Energy bounds for the spin-1 Heisenberg chain with copper-mean bonds

An infinite chain has spins Sₙ of length 1 (ħ = 1). A bond of type A adds Sₙ·Sₙ₊₁ to H, and one of type B adds −2 Sₙ·Sₙ₊₁. The letters are those of the infinite word that A → ABB, B → A generates. Bound the ground-state energy per site, e.

Bounds are rounded outwards (lower ones down, upper ones up). Gaps come from the printed bounds.

The word begins ABBAAABBABBABBAAABBAAABB. The letter counts transform by [[1, 1], [2, 0]], with leading eigenvalue 2, so A and B have frequencies 1/2 and 1/2. Counting longer words in the substituted ones gives theirs likewise. Share each term equally among the windows of three spins that hold it. H is the sum of the windows' operators, so e is at least the mean of their lowest levels.

bonds | frequency | operator | lowest level
AA | 1/4 | 0.5 S₁·S₂ + 0.5 S₂·S₃ | −1.5
AB | 1/4 | 0.5 S₁·S₂ − S₂·S₃ | −1.79244
BA | 1/4 | −S₁·S₂ + 0.5 S₂·S₃ | −1.79244
BB | 1/4 | −S₁·S₂ − S₂·S₃ | −2

So e ≥ −1.7713.

On four spins equal shares give −1.7448. Shares may depend on the word, if they still add up along the chain. These optimized and rounded ones do better:

bonds | frequency | operator | lowest level
AAA | 1/8 | 0.25 S₁·S₂ + 0.5 S₂·S₃ + 0.25 S₃·S₄ | −1.5
AAB | 1/8 | 0.25 S₁·S₂ + 0.75 S₂·S₃ − 2 S₃·S₄ | −3.3939
ABB | 1/4 | 0 | 0
BAA | 1/8 | −2 S₁·S₂ + 0.75 S₂·S₃ + 0.25 S₃·S₄ | −3.3939
BAB | 1/8 | −2 S₁·S₂ + S₂·S₃ − 2 S₃·S₄ | −5.5466
BBA | 1/4 | 0 | 0

So e ≥ −1.7293.

On five spins equal shares give −1.7271. These optimized and rounded ones do better:

bonds | frequency | operator | lowest level
AAAB | 1/8 | 0.1 S₁·S₂ + 0.3 S₂·S₃ + 0.5 S₃·S₄ − S₄·S₅ | −2.2542
AABB | 1/8 | 0.2 S₁·S₂ + 0.4 S₂·S₃ − 0.8 S₃·S₄ − 0.2 S₄·S₅ | −1.8267
ABBA | 1/4 | 0 | 0
BAAA | 1/8 | −S₁·S₂ + 0.5 S₂·S₃ + 0.3 S₃·S₄ + 0.1 S₄·S₅ | −2.2542
BABB | 1/8 | −0.7 S₁·S₂ + 0.5 S₂·S₃ − 1.1 S₃·S₄ − 0.2 S₄·S₅ | −2.7314
BBAA | 1/8 | −0.2 S₁·S₂ − 0.8 S₂·S₃ + 0.4 S₃·S₄ + 0.2 S₄·S₅ | −1.8267
BBAB | 1/8 | −0.2 S₁·S₂ − 1.1 S₂·S₃ + 0.5 S₃·S₄ − 0.7 S₄·S₅ | −2.7314

So e ≥ −1.7031.

From above, cut the chain into blocks in symmetrized ground states, so that cut bonds average to zero. For example, open blocks have ground energies −2.000 for A, −2.000 for B, −4.646 for AAA, −4.827 for AAB, −5.507 for ABB and −5.547 for BAB. Optimized cuts give e ≤ −0.999 for blocks of up to 2 spins, −1.344 for 4, −1.455 for 6, −1.511 for 8 and −1.546 for 10. With up to six, the main blocks are BBABB (38% of the spins), ABBAA (19%) and ABBA (16%). After 10 substitutions A and B become blocks of 1365 and 683 spins that tile the chain with the frequencies of A and B. On them, matrix-product states of bond dimension 16 have energies of at most −2278.33 and −1139.25, so the mean energy over the mean length gives e ≤ −1.668.

In the optimized lower bounds below, each window may pass to the next any operator on their common spins, which can beat the shares printed above. A gap is the distance to −1.668, as a fraction of |e| ≈ 1.668.

spins | words | equal shares | gap | optimized | gap | time
3 | 4 | −1.7713 | 6.2% | −1.7713 | 6.2% | 0.2 s
4 | 6 | −1.7448 | 4.6% | −1.727 | 3.5% | 0.5 s
5 | 7 | −1.7271 | 3.5% | −1.698 | 1.8% | 1 s
6 | 8 | −1.720 | 3.1% | −1.695 | 1.6% | 6 s

Hence −1.695 ≤ e ≤ −1.668. The lower bound comes from the optimized windows of six spins in this table, by a separate certificate that is not printed.